Bounds on the magnetization curve of the spin-1 Heisenberg antiferromagnet on a six-coordinated hexagonal net, J = (1, 1/4, 1)

Spins 1 sit on an infinite six-coordinated hexagonal net. Its 3D cell has six sites (A1 to A6), and A1(0,0,1) is A1 shifted by (0,0,1) cells. Each cell's 18 bonds form three symmetry classes:
class 1, J₁ = 1: A1–A1(0,0,1), A2–A2(0,0,1), A3–A3(0,0,1), A4–A4(0,0,1), A5–A5(0,0,1), A6–A6(0,0,1) (making chains)
class 2, J₂ = 1/4: A1–A3, A1–A6(0,−1,−1), A2–A4(1,0,1), A2–A5(1,0,−1), A3–A6(0,−1,1), A4–A5 (making chains)
class 3, J₃ = 1: A1–A2, A1–A2(0,0,−1), A3–A4, A3–A4(0,0,1), A5–A6, A5–A6(0,0,1) (making chains)
H = Σ J Sᵢ·Sⱼ − h Σ Sᶻᵢ counts each bond once, with ħ = 1. Bound the ground-state energy per site e at every h ≥ 0, and the field h* at which all spins become polarized.

Decimal bounds and ranges are rounded outwards (lower ends down, upper ends up), the cone's coefficient of sin²θ up and its highest h down. Gaps and the trial energy's size come from the rounded bounds.

Let c₁, c₂, c₃ be the mean of ⟨S·S⟩ over each class, and m that of ⟨Sᶻ⟩. Then e = c₁ + (1/4)c₂ + c₃ − hm. A piece with total spin T has Tᶻ ≤ T, so any rising line under its levels, plotted against T, is an operator inequality in Tᶻ. Averaged over the piece's symmetry copies, it holds for these means in any state. S₁, S₂, … are a piece's spins as listed, and a sum of spins shares its letter with its quantum number.

The bond A1–A1(0,0,1) has levels −2, −1, 1 at T = 0, 1, 2, so c₁ ≥ max[−2, 2m − 2, 4m − 3].
The bond A1–A3 likewise gives c₂ ≥ max[−2, 2m − 2, 4m − 3].
The bond A1–A2 likewise gives c₃ ≥ max[−2, 2m − 2, 4m − 3].
(a) On the triangle {A1, A2, A2(0,0,−1)}, T = S₁+S₂+S₃ gives S₁·S₂ + S₁·S₃ + S₂·S₃ = (1/2)T(T+1) − 3. Its lowest level for each T is −3, −2, 0, 3 at T = 0, 1, 2, 3, and Tᶻ averages to 3m. So
  c₁ + 2c₃ ≥ max[−3, 3m − 3, 6m − 4, 9m − 6].
(b) On the square {A1, A3(0,0,1), A3, A1(0,0,1)} (opposite corners first), K = S₁+S₂, L = S₃+S₄ and T = K+L give K·L = (1/2)T(T+1) − (1/2)L(L+1) − (1/2)K(K+1). Its lowest level for each T is −6, −5, −3, 0, 4 at T = 0, 1, 2, 3, 4, and Tᶻ averages to 4m. So
  2c₁ + 2c₂ ≥ max[−6, 4m − 6, 8m − 7, 12m − 9, 16m − 12].
(c) On the bow tie {A1, A2, A1(0,0,1), A1(0,0,−1), A2(0,0,−1)}, K = S₂+S₃, L = S₄+S₅, M = K+L and T = S₁+M give 2S₁·M + S₄·S₅ + S₂·S₃ = T(T+1) − M(M+1) + (1/2)L(L+1) + (1/2)K(K+1) − 6. Its lowest level for each T is −7, −8, −8, −8, 0, 10 at T = 0, 1, 2, 3, 4, 5, and Tᶻ averages to 5m. So
  4c₁ + 6c₃ ≥ max[−8, 40m − 32, 50m − 40].

Minimizing e under these, with c₁ ≤ 1, c₂ ≤ 1, c₃ ≤ 1 and |m| ≤ 1, gives a broken line:
h | optimal c₁, c₂, c₃ | optimal m | e ≥
0 to 2/3 | −2, −1, 0 | 0 | −9/4
2/3 to 7/6 | −3/2, −1, −1/3 | 1/4 | −25/12 − (1/4)h
7/6 to 3 | −16/11, −21/22, −4/11 | 3/11 | −181/88 − (3/11)h
3 to 9/2 | −4/3, −5/6, −1/3 | 1/3 | −15/8 − (1/3)h
9/2 to 11/2 | −1, −1/2, 0 | 1/2 | −9/8 − (1/2)h
11/2 to 7 | −1/3, −1/6, 1/6 | 2/3 | −5/24 − (2/3)h
7 to 15/2 | 0, 0, 3/8 | 3/4 | 3/8 − (3/4)h
above 15/2 | 1, 1, 1 | 1 | 9/4 − h
As e is concave in h, and its slope is at least −1, only the corners need proof, each by a positive combination of the inequalities. For example:
  h = 0: e = (1/12)c₁ + (1/4)(c₁ + c₂) + (1/3)(2c₁ + 3c₃) ≥ −1/6 − 3/4 − 4/3 = −9/4
  h = 9/2: e = (1/4)(c₁ − 2m) + (1/2)(c₁ + 2c₃ − 6m) + (1/4)(c₁ + c₂ − 4m) ≥ −1/2 − 2 − 7/8 = −27/8
  h = 15/2: e = (1/2)(c₁ − 4m) + (1/4)(c₂ − 4m) + (1/2)(c₁ + 2c₃ − 9m) ≥ −3/2 − 3/4 − 3 = −21/4

Trial states give upper bounds. In the cone state the spins have azimuth 0° at A1, 105° at A2, 140° at A3, 30° at A4, 175° at A5, 70° at A6, advancing by 0°, 0° and 215° per cell along the axes, and one polar angle θ. So e ≤ −1.3199 sin²θ + (9/4) cos²θ − h cos θ, which is least at cos θ ≈ 0.1401 h, up to 1.
State 1 has all spins up: c₁ = 1, c₂ = 1, c₃ = 1 and m = 1, so e ≤ 9/4 − h.

The pieces are added one at a time below. Gaps are relative to 1.319, the size of the trial energy at h = 0. The last column is what the inequalities allow once e is at most the trial energy, before that is rounded.
h | e ≥ from bonds | with (a) | with (b) | with (c) | e ≤ | gap | m over its saturated value
0 | −4.500 | −3.000 | −2.750 | −2.250 | −1.319 (cone) | 71% | ≤ 0.46
2 | −4.500 | −3.000 | −2.750 | −2.603 | −1.600 (cone) | 76% | ≤ 0.65
4 | −4.500 | −3.334 | −3.209 | −3.209 | −2.440 (cone) | 58% | 0.05 to 0.81
6 | −5.250 | −4.250 | −4.209 | −4.209 | −3.840 (cone) | 28% | 0.32 to 0.94

Above h = 15/2 the lower bound equals the polarized state's energy, so h* ≤ 15/2. The cone is lower than that state up to h = 7.139. So 7.139 ≤ h* ≤ 7.500.